The order of the low levels of HeH₃³⁺ (R × 5R/4 rectangle, R = 1.5 bohr)

Two electrons move in the continuum around fixed nuclei: He, H(1), H(2) and H(3) go round a rectangle, whose side He–H(1) is R and whose side H(1)–H(2) is 5R/4, where R = 1.5. In atomic units Ĥ = h₁ + h₂ + 1/r₁₂, with h = −∇²/2 − 2/r_He − 1/r_H(1) − 1/r_H(2) − 1/r_H(3). Energies omit the nuclear repulsion, 1/1.5 + 2/1.5 + 1/1.875 + 2/1.875 + 1/2.401 + 2/2.401 ≈ 4.849. The point group is Cs, with He at (0.96, 0, 0), H(1) at (0.02, 1.17, 0), H(2) at (−1.44, 0, 0) and H(3) at (−0.50, −1.17, 0). Levels are numbered 1¹A′, 2¹A′, … in each sector. How much of their order can be proved?

Bounds are rounded outwards (lower ones down, upper ones up). Gaps come from the printed numbers.

The states of h below −0.94 are counted by the eigenvalues above 1 of its Birman–Schwinger kernel. Expanding that in 1540 Sturmians, with a bound on the rest, shows that eigenvalue number 14 is at most 0.961, so there are only 13: 9×a′ + 4×a″. Gaussian orbitals |i⟩ approximate those, and 8×a′ + 3×a″ more allow for correlation. Bounds on their residuals prove h ≥ Σ eᵢ|i⟩⟨i| − 0.94(1 − P), where P projects on all 24. These are the main ones used below, with their radius about the centre of charge, their mean inverse distance from each kind of centre (which shows where they sit) and their e:

orbital | √⟨r²⟩ | ⟨1/r_He⟩ | ⟨1/r_H(1)⟩ | ⟨1/r_H(2)⟩ | ⟨1/r_H(3)⟩ | e
1a′ | 1.17 | 1.87 | 0.75 | 0.47 | 0.58 | −3.690
2a′ | 1.52 | 0.76 | 0.61 | 0.99 | 0.89 | −2.631
3a′ | 1.64 | 0.66 | 1.05 | 0.53 | 0.73 | −2.298
1a″ | 1.87 | 0.64 | 0.56 | 0.48 | 0.52 | −1.843
4a′ | 2.0 | 0.58 | 0.61 | 0.90 | 0.69 | −1.693
5a′ | 2.5 | 0.61 | 0.49 | 0.39 | 0.43 | −1.543

Without repulsion a configuration has its bare energy, the sum of its e. A state with an electron outside P is only known to lie above −3.690 − 0.94 = −4.630, a ceiling on every bound from these orbitals. Bazley's projection restores part of the repulsion: by Cauchy–Schwarz, 1/r₁₂ is at least the operator that is (Q r₁₂ Q)⁻¹ on a set Q of configurations and 0 elsewhere, so that replacement lowers every level. Here Q holds all 576 products, and the true Ĥ in the same space gives upper bounds (12 s). Each gap is relative to the level's distance below the one-electron ion at −3.689.

level | leading configuration (uncertified) | its bare energy | lower | upper | gap
1¹A′ | (1a′)² 89% | −3.690 − 3.690 = −7.380 | −6.421 | −6.364 | 2.1%
1³A′ | 1a′ 2a′ 98% | −3.690 − 2.631 = −6.321 | −5.816 | −5.807 | 0.42%
2¹A′ | 1a′ 2a′ 81% | −3.690 − 2.631 = −6.321 | −5.646 | −5.599 | 2.5%
2³A′ | 1a′ 3a′ 98% | −3.690 − 2.298 = −5.988 | −5.445 | −5.434 | 0.63%
3¹A′ | 1a′ 3a′ 89% | −3.690 − 2.298 = −5.988 | −5.341 | −5.313 | 1.7%
1³A″ | 1a′ 1a″ 96% | −3.690 − 1.843 = −5.533 | −5.017 | −5.006 | 0.84%
1¹A″ | 1a′ 1a″ 90% | −3.690 − 1.843 = −5.533 | −4.959 | −4.939 | 1.6%
3³A′ | 1a′ 4a′ 97% | −3.690 − 1.693 = −5.383 | −4.924 | −4.904 | 1.6%
4¹A′ | 1a′ 4a′ 80% | −3.690 − 1.693 = −5.383 | −4.878 | −4.835 | 3.8%
4³A′ | 1a′ 5a′ 92% | −3.690 − 1.543 = −5.233 | −4.779 | −4.759 | 1.9%
5¹A′ | 1a′ 5a′ 82% | −3.690 − 1.543 = −5.233 | −4.731 | −4.692 | 3.9%

The same calculation puts every other level at −4.648 or above, so exactly 6·1 + 5·3 = 21 states lie lower, counting each level's spin and spatial degeneracy. The proved order is 1¹A′ < 1³A′ < 2¹A′ < 2³A′ < 3¹A′ < 1³A″ < 1¹A″ < 3³A′ < 4¹A′ < 4³A′ < 5¹A′.

Separate Temple–Lehmann bounds with correlated Gaussians narrow 1¹A′ to [−6.369723, −6.369510], 1³A′ to [−5.808424, −5.807889] and 1³A″ to [−5.008491, −5.007615].

Where one configuration makes up at least half of both a triplet and a singlet of the same symmetry, the best of these enclosures test Hund's rule. The means are those of the pure configuration in each spin:

configuration | levels | ⟨r₁₂⟩ | ⟨1/r₁₂⟩ | singlet − triplet | lower level
1a′ 2a′ | 1³A′, 2¹A′ | 2.13, 1.83 | 0.531, 0.764 | [0.161889, 0.209424] | triplet
1a′ 3a′ | 2³A′, 3¹A′ | 2.00, 1.73 | 0.575, 0.742 | [0.093, 0.132] | triplet
1a′ 1a″ | 1³A″, 1¹A″ | 2.09, 1.89 | 0.560, 0.680 | [0.048615, 0.069491] | triplet
1a′ 4a′ | 3³A′, 4¹A′ | 2.40, 2.35 | 0.487, 0.574 | [0.026, 0.089] | triplet
1a′ 5a′ | 4³A′, 5¹A′ | 2.38, 2.28 | 0.505, 0.618 | [0.028, 0.087] | triplet